Bounding H² instead of H: six Pauli strings on five qubits

Each site has a spin ½ with Pauli matrices X, Y, Z, and a string is a product of these. Enclose the lowest eigenvalue E₀ of
  (a) H = 3Z₂ + 3Z₄ + 4Z₁Y₃ + 4X₁X₄ + 3X₃Z₅ − 3Z₂X₄Y₅
  (b) H = −2Z₂ + Z₄ + 2Z₁Y₃ − X₁X₄ + 2X₃Z₅ − 2Z₂X₄Y₅
  (c) H = −2Z₂ − Z₄ − 2Z₁Y₃ − 2X₁X₄ − X₃Z₅ + 2Z₂X₄Y₅

Bounds are rounded outwards (lower ones down, upper ones up). Percentages come from the rounded numbers as printed.

(a) A sum Σ aP of mutually anticommuting strings squares to Σ a², so it is at least −√(Σ a²). Splitting the terms into such groups,
  4Z₁Y₃ + 4X₁X₄ ≥ −√(16 + 16) = −4√2
  3X₃Z₅ − 3Z₂X₄Y₅ ≥ −√(9 + 9) = −3√2
  3Z₂ + 3Z₄ ≥ −6 (term by term)
and E₀ ≥ −6 − 7√2 ≥ −15.8995.

In H², only commuting pairs leave cross terms:
  2(3Z₂)(3Z₄) = 18Z₂Z₄
  2(3Z₂)(4Z₁Y₃) = 24Z₁Z₂Y₃
  2(3Z₂)(4X₁X₄) = 24X₁Z₂X₄
  2(3Z₂)(3X₃Z₅) = 18Z₂X₃Z₅
  2(3Z₂)(−3Z₂X₄Y₅) = −18X₄Y₅
  2(3Z₄)(4Z₁Y₃) = 24Z₁Y₃Z₄
  2(3Z₄)(3X₃Z₅) = 18X₃Z₄Z₅
  2(4Z₁Y₃)(−3Z₂X₄Y₅) = −24Z₁Z₂Y₃X₄Y₅
  2(4X₁X₄)(3X₃Z₅) = 24X₁X₃X₄Z₅
  2(4X₁X₄)(−3Z₂X₄Y₅) = −24X₁Z₂Y₅
So H² = 68 + 18Z₂Z₄ + 24Z₁Z₂Y₃ + 24X₁Z₂X₄ + 18Z₂X₃Z₅ − 18X₄Y₅ + 24Z₁Y₃Z₄ + 18X₃Z₄Z₅ − 24Z₁Z₂Y₃X₄Y₅ + 24X₁X₃X₄Z₅ − 24X₁Z₂Y₅.

Grouping again,
  24Z₁Z₂Y₃ + 24X₁Z₂X₄ ≤ √(576 + 576) = 24√2
  24Z₁Y₃Z₄ + 24X₁X₃X₄Z₅ + 18X₃Z₄Z₅ − 24X₁Z₂Y₅ − 24Z₁Z₂Y₃X₄Y₅ ≤ √(576 + 576 + 324 + 576 + 576) = 6√73
  18Z₂X₃Z₅ − 18X₄Y₅ ≤ √(324 + 324) = 18√2
  18Z₂Z₄ ≤ 18
Thus H² ≤ 86 + 42√2 + 6√73 and E₀ ≥ −14.0236.

For an upper bound, take these blocks side by side (unnormalized, with Z = 1 on ↑):
  3|↑↑⟩ − 7|↑↓⟩ + 2|↓↑⟩ − 2|↓↓⟩ on sites 1 and 4, with ⟨Z₁⟩ = 25/33, ⟨X₄⟩ = −25/33, ⟨Z₄⟩ = ⟨X₁X₄⟩ = −20/33
  6|↓↑↑⟩ + (3 + 5i)|↓↑↓⟩ + (−3 − 5i)|↓↓↑⟩ + 6|↓↓↓⟩ on sites 2, 3 and 5, with ⟨Z₂⟩ = −1, ⟨Y₃⟩ = ⟨Z₂Y₅⟩ = −6/7, ⟨X₃Z₅⟩ = −18/35
A term's mean is the product of its parts' means in the blocks. This gives ⟨H⟩ = 3·(−1) + 3·(−20/33) + 4·(25/33)·(−6/7) + 4·(−20/33) + 3·(−18/35) − 3·(−6/7)·(−25/33) ≤ −13.3307.

Hence −14.0236 ≤ E₀ ≤ −13.3307, a gap of 5.2% of the trial energy's depth below the spectrum's mean (at 0). Numerically (uncertified) E₀ ≈ −13.5007, so the lower bound has 75% of the slack.

(b) Grouping the terms,
  2Z₁Y₃ − X₁X₄ ≥ −√(4 + 1) = −√5
  2X₃Z₅ − 2Z₂X₄Y₅ ≥ −√(4 + 4) = −2√2
  −2Z₂ + Z₄ ≥ −3 (term by term)
and E₀ ≥ −3 − 2√2 − √5 ≥ −8.0645.

The cross terms are
  2(−2Z₂)(Z₄) = −4Z₂Z₄
  2(−2Z₂)(2Z₁Y₃) = −8Z₁Z₂Y₃
  2(−2Z₂)(−X₁X₄) = 4X₁Z₂X₄
  2(−2Z₂)(2X₃Z₅) = −8Z₂X₃Z₅
  2(−2Z₂)(−2Z₂X₄Y₅) = 8X₄Y₅
  2(Z₄)(2Z₁Y₃) = 4Z₁Y₃Z₄
  2(Z₄)(2X₃Z₅) = 4X₃Z₄Z₅
  2(2Z₁Y₃)(−2Z₂X₄Y₅) = −8Z₁Z₂Y₃X₄Y₅
  2(−X₁X₄)(2X₃Z₅) = −4X₁X₃X₄Z₅
  2(−X₁X₄)(−2Z₂X₄Y₅) = 4X₁Z₂Y₅
So H² = 18 − 4Z₂Z₄ − 8Z₁Z₂Y₃ + 4X₁Z₂X₄ − 8Z₂X₃Z₅ + 8X₄Y₅ + 4Z₁Y₃Z₄ + 4X₃Z₄Z₅ − 8Z₁Z₂Y₃X₄Y₅ − 4X₁X₃X₄Z₅ + 4X₁Z₂Y₅.

Grouping again,
  −8Z₁Z₂Y₃ + 4X₁Z₂X₄ ≤ √(64 + 16) = 4√5
  4Z₁Y₃Z₄ − 8Z₂X₃Z₅ + 8X₄Y₅ ≤ √(16 + 64 + 64) = 12
  −4X₁X₃X₄Z₅ + 4X₃Z₄Z₅ + 4X₁Z₂Y₅ − 8Z₁Z₂Y₃X₄Y₅ ≤ √(16 + 16 + 16 + 64) = 4√7
  −4Z₂Z₄ ≤ 4
Thus H² ≤ 34 + 4√5 + 4√7 and E₀ ≥ −7.3163.

For an upper bound, take these blocks side by side:
  3|↑↑⟩ − 5|↑↓⟩ − |↓↑⟩ + |↓↓⟩ on sites 1 and 4, with ⟨Z₁⟩ = 8/9, ⟨X₄⟩ = −8/9, ⟨Z₄⟩ = −4/9, ⟨X₁X₄⟩ = 4/9
  6|↑↑↑⟩ + (−3 − 5i)|↑↑↓⟩ + (−3 − 5i)|↑↓↑⟩ − 6|↑↓↓⟩ on sites 2, 3 and 5, with ⟨Z₂⟩ = 1, ⟨Y₃⟩ = ⟨Z₂Y₅⟩ = −6/7, ⟨X₃Z₅⟩ = −18/35
This gives ⟨H⟩ = −2 − 4/9 + 2·(8/9)·(−6/7) − 4/9 + 2·(−18/35) − 2·(−6/7)·(−8/9) = −2194/315 ≤ −6.9650.

Hence −7.3163 ≤ E₀ ≤ −6.9650, a gap of 5.0% of the trial energy's depth below the spectrum's mean (at 0). Numerically E₀ ≈ −7.0313, so the lower bound has 81% of the slack.

(c) Grouping the terms,
  −2Z₁Y₃ − 2X₁X₄ ≥ −√(4 + 4) = −2√2
  −X₃Z₅ + 2Z₂X₄Y₅ ≥ −√(1 + 4) = −√5
  −2Z₂ − Z₄ ≥ −3 (term by term)
and E₀ ≥ −3 − 2√2 − √5 ≥ −8.0645.

The cross terms are
  2(−2Z₂)(−Z₄) = 4Z₂Z₄
  2(−2Z₂)(−2Z₁Y₃) = 8Z₁Z₂Y₃
  2(−2Z₂)(−2X₁X₄) = 8X₁Z₂X₄
  2(−2Z₂)(−X₃Z₅) = 4Z₂X₃Z₅
  2(−2Z₂)(2Z₂X₄Y₅) = −8X₄Y₅
  2(−Z₄)(−2Z₁Y₃) = 4Z₁Y₃Z₄
  2(−Z₄)(−X₃Z₅) = 2X₃Z₄Z₅
  2(−2Z₁Y₃)(2Z₂X₄Y₅) = −8Z₁Z₂Y₃X₄Y₅
  2(−2X₁X₄)(−X₃Z₅) = 4X₁X₃X₄Z₅
  2(−2X₁X₄)(2Z₂X₄Y₅) = −8X₁Z₂Y₅
So H² = 18 + 4Z₂Z₄ + 8Z₁Z₂Y₃ + 8X₁Z₂X₄ + 4Z₂X₃Z₅ − 8X₄Y₅ + 4Z₁Y₃Z₄ + 2X₃Z₄Z₅ − 8Z₁Z₂Y₃X₄Y₅ + 4X₁X₃X₄Z₅ − 8X₁Z₂Y₅.

Grouping again,
  8Z₁Z₂Y₃ + 4Z₂X₃Z₅ − 8X₁Z₂Y₅ ≤ √(64 + 16 + 64) = 12
  8X₁Z₂X₄ + 4Z₂Z₄ − 8Z₁Z₂Y₃X₄Y₅ ≤ √(64 + 16 + 64) = 12
  4Z₁Y₃Z₄ + 4X₁X₃X₄Z₅ − 8X₄Y₅ ≤ √(16 + 16 + 64) = 4√6
  2X₃Z₄Z₅ ≤ 2
Thus H² ≤ 44 + 4√6 and E₀ ≥ −7.3348.

For an upper bound, take these blocks side by side:
  3|↑↑⟩ + (2 + 2i)|↑↓⟩ + (2 + 2i)|↓↑⟩ + 3|↓↓⟩ on sites 1 and 3, with ⟨X₁⟩ = ⟨X₃⟩ = ⟨Z₁Y₃⟩ = 12/17
  6|↑↑↑⟩ − 4i|↑↑↓⟩ + 4|↑↓↑⟩ − 3i|↑↓↓⟩ on sites 2, 4 and 5, with ⟨Z₂⟩ = 1, ⟨X₄⟩ = 72/77, ⟨Z₄⟩ = ⟨Z₅⟩ = 27/77, ⟨Z₂X₄Y₅⟩ = −68/77
This gives ⟨H⟩ = −2 − 27/77 − 2·(12/17) − 2·(12/17)·(72/77) − (12/17)·(27/77) + 2·(−68/77) = −1327/187 ≤ −7.0962.

Hence −7.3348 ≤ E₀ ≤ −7.0962, a gap of 3.4% of the trial energy's depth below the spectrum's mean (at 0). Numerically E₀ ≈ −7.1775, so the lower bound has 66% of the slack.